Handy–Bessis bounds for a linear rotor in the potential 10 cos θ − 20 cos³θ + 25 cos⁴θ, with M = 1

A linear rigid rotor at an angle θ to a field has H = J² + V, with V = 10 cos θ − 20 cos³θ + 25 cos⁴θ, in units of its rotational constant. Its angular momentum about the field is M = 1, and J is not truncated. Bound the lowest level of this sector, E₀.

Bounds, including derived ones, are rounded outwards (lower ones down, upper ones up). Widths and widening factors come from the printed numbers.

Let z = cos θ, with a prime for d/dz. The lowest state has no node, so μₜ = ∫zᵗ Gψ dz, with G = (1 − z²)^(1/2), are the moments of a positive measure. For a test function Gh, (H − E)Gh = GR with
  R = (z² − 1)h″ + 4zh′ + (25z⁴ − 20z³ + 10z + 2 − E)h.
At E = E₀, ∫GRψ dz = 0. Taking h = zᵗ gives
  25μₜ₊₄ − 20μₜ₊₃ + 10μₜ₊₁ + [(t + 1)(t + 2) − E]μₜ − t(t − 1)μₜ₋₂ = 0
With μ₀ = 1, in terms of E, μ₁, μ₂ and μ₃,
  μ₄ = −0.08 + 0.04E − 0.4μ₁ + 0.8μ₃
  μ₅ = −0.064 + 0.032E − 0.56μ₁ + 0.04Eμ₁ − 0.4μ₂ + 0.64μ₃
  μ₆ = (18 + 16E − 280μ₁ + 20Eμ₁ − 500μ₂ + 25Eμ₂ + 70μ₃)/625
  μ₇ = (172 + 14E + 130μ₁ + 80Eμ₁ − 2000μ₂ + 100Eμ₂ − 3220μ₃ + 125Eμ₃)/3125

Their Hankel matrix must be positive, also when weighted by 1 − z². For instance,
  μ₂μ₄ − μ₃² = −0.08μ₂ + 0.04Eμ₂ − 0.4μ₁μ₂ + 0.8μ₂μ₃ − μ₃² ≥ 0
Where that fails, some h has R > 0, which the integral above forbids at E₀. At E = 0.3,
  h = −z² − 20z + 30
  h′ = −2z − 20
  h″ = −2
  R = −25z⁶ − 480z⁵ + 1150z⁴ − 610z³ − 211.7z² + 186z + 53
R is positive for −1 < z < 1, with minimum 5.1 at z ≈ −0.302. As h > 0 too, the local energy E + R/h exceeds E, and E₀ > 0.3 (Barta).
At E = 2.93,
  h = z⁶ − 0.7z⁵ − 1.3z⁴ + 1.8z³ − 0.66z² − 1.02z + 1.34
  h′ = 6z⁵ − 3.5z⁴ − 5.2z³ + 5.4z² − 1.32z − 1.02
  h″ = 30z⁴ − 14z³ − 15.6z² + 10.8z − 1.32
  R = 25z¹⁰ − 37.5z⁹ − 18.5z⁸ + 81z⁷ − 6.43z⁶ − 52.649z⁵ + 6.709z⁴ + 11.326z³ − 0.5862z² − 0.5314z + 0.0738
R is positive for −1 < z < 1, with minimum 0.013 at z ≈ −0.368. Also h > 0, so E₀ > 2.93.
At E = 7,
  h = z² − 1
  h′ = 2z
  h″ = 2
  R = 25z⁶ − 20z⁵ − 25z⁴ + 30z³ + 5z² − 10z + 3
R is positive for −1 < z < 1, with minimum 0.96 at z ≈ 0.366. Here h < 0, so the local energy E + R/h is below E, and E₀ < 7.
At E = 3.2,
  h = −z⁶ + z⁵ + 1.5z⁴ − 2.3z³ + z² + 1.32z − 1.69
  h′ = −6z⁵ + 5z⁴ + 6z³ − 6.9z² + 2z + 1.32
  h″ = −30z⁴ + 20z³ + 18z² − 13.8z + 2
  R = −25z¹⁰ + 45z⁹ + 17.5z⁸ − 97.5z⁷ + 28.2z⁶ + 66.8z⁵ − 21.45z⁴ − 14.84z³ + 4z² + 0.596z + 0.028
R is positive for −1 < z < 1, with minimum 0.0095 at z ≈ −0.0582. Here h < 0, so the local energy E + R/h is below E, and E₀ < 3.2.
The table has the best bounds found as more moments are used, each with an exactly checked h. Diagonalization guides the search for E. The interval's width is relative to the first excitation energy in this sector, E₁ − E₀ ≈ 7.49.

moments up to | matrix size | E₀ | width | seconds
z⁴ | 3 | [−0.3, 37.2] | 5.0 | 0.03
z⁶ | 4 | [0.5, 5.8] | 0.71 | 0.03
z⁸ | 5 | [2.0, 3.8] | 0.24 | 0.04
z¹⁰ | 6 | [2.96, 3.16] | 0.027 | 0.05
z¹² | 7 | [3.006, 3.086] | 0.011 | 0.05
z¹⁴ | 8 | [3.0391, 3.0443] | 6.9×10⁻⁴ | 0.07
z¹⁶ | 9 | [3.04194, 3.04290] | 1.3×10⁻⁴ | 0.07
z²⁰ | 11 | [3.0424023, 3.0424059] | 4.8×10⁻⁷ | 0.1
z²⁴ | 13 | [3.04240426, 3.04240429] | 4.0×10⁻⁹ | 0.2

With moments up to z¹⁰: leaving out the matrix weighted by 1 − z² widens the interval to [2.96, 3.54], by a factor of 2.9.

Perturbation theory about the free rotor multiplies its lowest state by 1 + h₁ + h₂ + …, with
  h₁ = (−210z − 270z² + 280z³ − 225z⁴)/252
  h₂ = (−4365900z + 24536880z² + 5821200z³ + 5686500z⁴ − 13970880z⁵ + 34344100z⁶ − 19126800z⁷ + 7441875z⁸)/29338848
Its partial sums, of the terms as rounded, compare with the best bounds on E₀ as follows.

order | energy term | sum | (sum − nearer bound)/(E₁ − E₀)
0 and 1 | 29/7 ≈ 4.143 | 4.143 | 0.15
2 | ≈ −1.673 | 2.470 | −0.076
3 | ≈ 0.914 | 3.384 | 0.046
4 | ≈ −0.665 | 2.719 | −0.043
5 | ≈ 0.791 | 3.510 | 0.062
6 | ≈ −1.172 | 2.338 | −0.094

Let E* be the lowest level for M = 2. With test functions (1 − z²) h,
  R = (z² − 1)h″ + 6zh′ + (25z⁴ − 20z³ + 10z + 6 − E)h
  25μₜ₊₄ − 20μₜ₊₃ + 10μₜ₊₁ + [(t + 2)(t + 3) − E]μₜ − t(t − 1)μₜ₋₂ = 0
  μ₄ = −0.24 + 0.04E − 0.4μ₁ + 0.8μ₃
  μ₅ = −0.192 + 0.032E − 0.8μ₁ + 0.04Eμ₁ − 0.4μ₂ + 0.64μ₃
  μ₆ = (−46 + 16E − 400μ₁ + 20Eμ₁ − 700μ₂ + 25Eμ₂ + 70μ₃)/625
At E = 6.5,
  h = z⁶ − 0.4z⁵ − 1.5z⁴ + 1.6z³ − 0.4z² − 1.1z + 1.53
  h′ = 6z⁵ − 2z⁴ − 6z³ + 4.8z² − 0.8z − 1.1
  h″ = 30z⁴ − 8z³ − 18z² + 9.6z − 0.8
  R = 25z¹⁰ − 30z⁹ − 29.5z⁸ + 80z⁷ + 19.5z⁶ − 54.3z⁵ − 7z⁴ + 11z³ + 1.6z² − 0.35z + 0.035
R is positive for −1 < z < 1, with minimum 0.022 at z ≈ 0.0672. Also h > 0, so E* > 6.5.
At E = 7,
  h = z⁴ − 1.6z³ + 0.7z² + z − 1.45
  h′ = 4z³ − 4.8z² + 1.4z + 1
  h″ = 12z² − 9.6z + 1.4
  R = 25z⁸ − 60z⁷ + 49.5z⁶ + 21z⁵ − 37.25z⁴ − 0.8z³ + 7.1z² + 0.1z + 0.05
R is positive for −1 < z < 1, with minimum 0.050 at z ≈ −0.00704. Here h changes sign at z ≈ −0.894. Kept only where h < 0, so that hR < 0, the test function is a trial state of energy below E, so E* < 7.
Moments up to z²⁴ put E* in [6.60050488, 6.60050490], and E* − E₀ in [3.55810059, 3.55810064].